A local average in the spin-1 Ising antiferromagnet in a field on the square-centred square–octagon lattice

The infinite square-centred square–octagon lattice has sites A to E in each cell (x,y). The bonds are A–B, A–C, A–D, A–E(0,−1), B–C, B–D(−1,0), B–E, C–D, C–E, D–E and their translates, where a bare letter means cell 0. Each site has a spin σ = +1, 0 or −1. The Boltzmann weight has a factor (3/4)^(σᵢσⱼ) for each bond and (4/3)^σᵢ for each site. Bound ⟨σᵢ⟩ on site D, averaged over the lattice's symmetries, in any periodic Gibbs state.

Bounds are rounded outwards (lower ones down, upper ones up), and the gaps between them come from the printed numbers.

Averaging over lattice symmetries keeps a state Gibbs. In a Gibbs state any finite set of free sites has Boltzmann probabilities given its boundary (the Dobrushin–Lanford–Ruelle equations), but the boundary's distribution is unknown. So any quantity's average lies between its least and greatest conditional mean, and terms that average to zero by symmetry may be added to it first. The tables give these conditional means, with one boundary state for each distinct row of means, and in each ⟨X⟩ is the wanted average.

Let site 0 = A be free, with the boundary 1 = B, 2 = C, 3 = D, 4 = E(0,−1). Take X = σ₀ and Y = (σ₁ + σ₃ + σ₄)/3. By symmetry ⟨X⟩ = ⟨Y⟩.
boundary | odds +:0:− | X | Y | X − (9/26)(X − Y) | X − (7/20)(X − Y)
++++ | 729:1728:4096 | −0.514 | 1 | 0.010 | 0.016
+++0 | 81:144:256 | −0.364 | 2/3 | −0.007 | −0.003
+++− | 9:12:16 | −7/37 | 1/3 | −0.008 | −0.006
++0− | 1:1:1 | 0 | 0 | 0 | 0
++−− | 16:12:9 | 7/37 | −1/3 | 0.008 | 0.006
+0++ | 81:144:256 | −0.3638 | 1 | 0.108 | 0.114
+0+0 | 9:12:16 | −7/37 | 2/3 | 0.107 | 0.110
+0+− | 1:1:1 | 0 | 1/3 | 0.115 | 0.117
+00− | 16:12:9 | 7/37 | 0 | 0.124 | 0.123
+0−− | 256:144:81 | 175/481 | −1/3 | 0.123 | 0.120
+−++ | 9:12:16 | −7/37 | 1 | 0.222 | 0.227
+−+0 | 1:1:1 | 0 | 2/3 | 0.231 | 0.233
+−+− | 16:12:9 | 7/37 | 1/3 | 0.239 | 133/555
+−0− | 256:144:81 | 175/481 | 0 | 0.238 | 0.236
+−−− | 4096:1728:729 | 0.514 | −1/3 | 0.221 | 0.217
0+−− | 256:144:81 | 175/481 | −2/3 | 0.007 | 0.003
00−− | 4096:1728:729 | 0.514 | −2/3 | 0.105 | 0.101
0−−− | 65536:20736:6561 | 0.6353 | −2/3 | 0.185 | 0.180
−+−− | 4096:1728:729 | 0.51381 | −1 | −0.010201 | −0.016
−0−− | 65536:20736:6561 | 0.635 | −1 | 0.069 | 0.063
−−−− | 1048576:248832:59049 | 0.729 | −1 | 0.131 | 0.124
X − (9/26)(X − Y) is least at −+−−, so ⟨X⟩ ≥ −0.0103. X − (7/20)(X − Y) is greatest at +−+−, so ⟨X⟩ ≤ 133/555.

Let sites 0 = A, 1 = C and 2 = E be free, with the boundary 3 = B, 4 = D, 5 = E(0,−1), 6 = A(0,1). Take X = (σ₀ + σ₂)/2, Y = (σ₃ + σ₄ + σ₅ + σ₆)/4 and V = (σ₃ + σ₄)/2. By symmetry ⟨X⟩ = ⟨Y⟩ and ⟨X⟩ = ⟨V⟩.
boundary | X | Y | V | X − (1/4)(X − Y) − (2/29)(X − V) | X − (12/47)(X − Y) − (7/85)(X − V)
++++ | −0.3466 | 1 | 1 | 0.0829 | 0.108
+++0 | −0.255 | 3/4 | 1 | 0.083 | 0.105
+++− | −0.156 | 1/2 | 1 | 0.088 | 0.107
++00 | −0.162 | 1/2 | 1 | 0.084 | 0.103
++0− | −0.0629 | 1/4 | 1 | 0.089 | 0.105
++−− | 0.0364 | 0 | 1 | 0.094 | 0.106
+0++ | −0.1975 | 3/4 | 1/2 | 0.087 | 0.102
+0+0 | −0.099 | 1/2 | 1/2 | 0.092 | 0.103
+0+− | 0 | 1/4 | 1/2 | 0.097 | 0.105
+00− | 0.099 | 0 | 1/2 | 0.102 | 0.107
+0−− | 0.197 | −1/4 | 1/2 | 0.106 | 0.108
+−++ | −0.036 | 1/2 | 0 | 0.100 | 0.104
+−+0 | 0.063 | 1/4 | 0 | 0.105 | 0.106
+−+− | 0.156 | 0 | 0 | 0.106 | 0.103
+−00 | 0.162 | 0 | 0 | 0.110 | 0.107
+−0− | 0.255 | −1/4 | 0 | 0.111 | 0.105
+−−− | 0.347 | −1/2 | 0 | 0.111 | 0.102
0−++ | 0.1284 | 1/4 | −1/2 | 0.115 | 0.108
0−+0 | 0.222 | 0 | −1/2 | 0.117 | 0.106
0−+− | 0.305 | −1/4 | −1/2 | 0.111 | 0.097
0−00 | 0.316 | −1/4 | −1/2 | 0.118 | 0.104
0−0− | 0.397 | −1/2 | −1/2 | 0.111 | 0.094
0−−− | 0.4785 | −3/4 | −1/2 | 0.104 | 0.084
−−++ | 0.28773 | 0 | −1 | 0.127 | 0.10822
−−+0 | 0.371 | −1/4 | −1 | 0.121 | 0.100
−−+− | 0.4404 | −1/2 | −1 | 0.106 | 0.082
−−00 | 0.454 | −1/2 | −1 | 0.115 | 0.091
−−0− | 0.5228 | −3/4 | −1 | 0.100 | 0.072
−−−− | 0.5909 | −1 | −1 | 0.083 | 0.054
X − (1/4)(X − Y) − (2/29)(X − V) is least at ++++, so ⟨X⟩ ≥ 0.0829. X − (12/47)(X − Y) − (7/85)(X − V) is greatest at −−++, so ⟨X⟩ ≤ 0.1083.

Using every such identity gives a linear program for the boundary states' probabilities. Each row below adds one set of free sites, which replaces any that it contains. Gaps are relative to |⟨σᵢ⟩|, which is 0.102 at the last row's midpoint.
region added | unknowns | ⟨σᵢ⟩ ≥ | ⟨σᵢ⟩ ≤ | gap | time
each single site | 75 | 0.094 | 0.108 | 14% | 0.02 s
A, C | 54 | 0.0964 | 0.1063 | 9.7% | 0.01 s
A, B | 189 | 0.0994 | 0.1042 | 4.7% | 0.08 s
E(0,−1), A | 405 | 0.0995 | 0.1042 | 4.6% | 0.2 s
A, C, E | 387 | 0.1000 | 0.1035 | 3.4% | 0.2 s
A, B, C | 297 | 0.1000 | 0.1035 | 3.4% | 0.08 s
A, B, C, D | 270 | 0.1000 | 0.1032 | 3.1% | 0.07 s
A, B, C, D, E | 237 | 0.1001 | 0.1032 | 3.0% | 0.06 s
A, B, C, D, E, A(0,1) | 405 | 0.10154 | 0.10217 | 0.62% | 5 s

In row 7, the range is [−0.2184, 0.4222] from one region and its own symmetries alone, [0.0989, 0.1040] with identities between single sites and [0.1000, 0.1032] with those between pairs. With the weight (3/4)^(σᵢσⱼ) changed to w^(σᵢσⱼ), row 7 gives [0.0189, 0.0512] at w = 2/5, [0.0618, 0.0739] at w = 3/5, [0.1244, 0.1254] at w = 5/6 and [0.1504, 0.1506] at w = 10/11.